Ground-state bootstrap of two coupled Kerr oscillators with two-photon driving

Bosonic modes a and b have, with no cut-off on the number of quanta,
  H = a†²a² + 2a†a − 3(a†² + a²) + b†²b² + 2b†b − 3(b†² + b²) + 0.5(a†b + b†a).
Bound its lowest eigenvalue E₀ on both sides.

Bounds, including derived ones, are rounded outwards (lower ones down, upper ones up). Widths and growth factors come from the printed numbers, and keep two significant digits.

Means are taken in a ground state, averaged over (a, b) → (−a, −b), (a, b) → (b, a) and complex conjugation, so they are real. The equations of motion are
  [a, H] = 2a†a² − 6a† + 2a + 0.5b
  [b, H] = 2b†b² + 0.5a − 6b† + 2b
Stationarity, ⟨[O, H]⟩ = 0, gives
  O = a²: 4⟨a†a³⟩ + 6⟨a²⟩ − 12⟨a†a⟩ + ⟨ab⟩ − 6 = 0
  O = ab: 2⟨a†a²b⟩ + 2⟨b†ab²⟩ + 0.5⟨a²⟩ + 4⟨ab⟩ − 12⟨b†a⟩ + 0.5⟨b²⟩ = 0
  O = b²: 4⟨b†b³⟩ + ⟨ab⟩ + 6⟨b²⟩ − 12⟨b†b⟩ − 6 = 0
No operator lowers the ground energy, so ⟨O†[H, O]⟩ ≥ 0:
  O = a: −2⟨a†²a²⟩ + 6⟨a²⟩ − 2⟨a†a⟩ − 0.5⟨b†a⟩ ≥ 0
  O = a†: 2⟨a†²a²⟩ − 6⟨a²⟩ + 6⟨a†a⟩ + 0.5⟨b†a⟩ + 2 ≥ 0
  O = a†a: 12⟨a²⟩ − 0.5⟨b†a⟩ ≥ 0
  O = a†b: 2⟨a†²b†a²b⟩ − 2⟨a†b†²ab²⟩ − 0.5⟨a†b†a²⟩ − 6⟨b†a²b⟩ + 6⟨a†ab²⟩ + 4⟨a†b†ab⟩ + 0.5⟨b†²ab⟩ − 2⟨b†²b²⟩ − 0.5⟨b†a⟩ + 6⟨b²⟩ ≥ 0

For a short certificate, H equals −11.16 + Σ v†Gv, where the positive pivots of G's Gaussian elimination show that it is a sum of squares:
  v = (b², a², 1), G = [1, 0, −2.256; 0, 1, −2.256; −2.256, −2.256, 10.248], pivots ≈ 1.0, 1.0, 0.069
    v†Gv = a†²a² + b†²b² − 2.256(a†² + a²) − 2.256(b†² + b²) + 10.248
  v = (b, a, b†, a†), G = [1.544, 0.704, −0.744, 0; 0.704, 1.544, 0, −0.744; −0.744, 0, 0.456, −0.204; 0, −0.744, −0.204, 0.456], pivots ≈ 1.5, 1.2, 0.0034, 0.0017
    v†Gv = −0.744(a†² + a²) + 2a†a + 0.5(a†b + b†a) − 0.744(b†² + b²) + 2b†b + 0.912
So E₀ ≥ −11.16.

By themselves, squares O†O with O above degree 2 add nothing, since their leading terms can't cancel. They count in the rows that impose both ⟨O†O⟩ ≥ 0 and ⟨O†[H, O]⟩ ≥ 0. The table has the least and greatest ⟨H⟩ that the constraints allow, for all O up to a degree, from exactly checked semidefinite duals. The width between them is relative to 0.153, the best upper bound's gain over the best coherent state, whose energy is about −10.125.

constraints | free moments | lower | upper | width | seconds
squares only | 15 | −11.080 | none | — | 0.04
both, degree 2 | 21 | −11.079 | −5.544 | 36 | 0.1
both, degree 3 | 44 | −10.303 | −8.419 | 12 | 0.3
both, degree 4 | 78 | −10.278536 | −10.228 | 0.33 | 2
both, degree 5 | 125 | −10.278494291 | −10.265 | 0.088 | 12
both, degree 6 | 187 | −10.278494290 | −10.278494289 | 6.5×10⁻⁹ | 93

A trial state with 30 oscillator states a mode gives E₀ ≤ −10.278494289. With constraints left out at degree 4, each bound's distance from the opposite end of the best interval, [−10.278494290, −10.278494289], grows by the factor in brackets:

restriction | lower | upper
O above degree 2 only annihilates | −10.463 (×4400) | −7.275 (×59)
O above degree 2 has at most one creation operator | −10.2830 (×110) | −9.518 (×15)
no O above degree 2 mixes modes | −10.2840 (×130) | −9.726 (×11)
⟨O†[H, O]⟩ ≥ 0 only to degree 3, stationarity kept | −10.278553 (×1.4) | −10.214 (×1.3)
⟨O†O⟩ only to degree 3 | −10.2830 (×110) | −9.735 (×11)

With ⟨H⟩ at most the trial state's energy, the constraints bound other means, beside uncertified values.

mean of | certified at degree 4 | an optimum with squares only
a†a | [2.12022, 2.12057] | 1.90
a†²a² | [4.98513, 4.98582] | 5.09
a†² + a² | [4.43874, 4.43911] | 4.51
a†b + b†a | [−4.1955, −4.1944] | −3.55
a†b† + ab | [−4.21670, −4.21575] | −3.77
a†b†ab | [4.55614, 4.55712] | 4.78

The best coherent state, rounded to a = −1.5 and b = 1.5, gives E₀ ≤ −10.125. The ratio ⟨a†²a²⟩/⟨a†a⟩² is in [1.1085, 1.1092], so the quanta are bunched. The variance of i(a† − a) is in [0.8013, 0.8024], below the vacuum's 1. The covariance of a†a and b†b is positive, in [0.0593, 0.0618].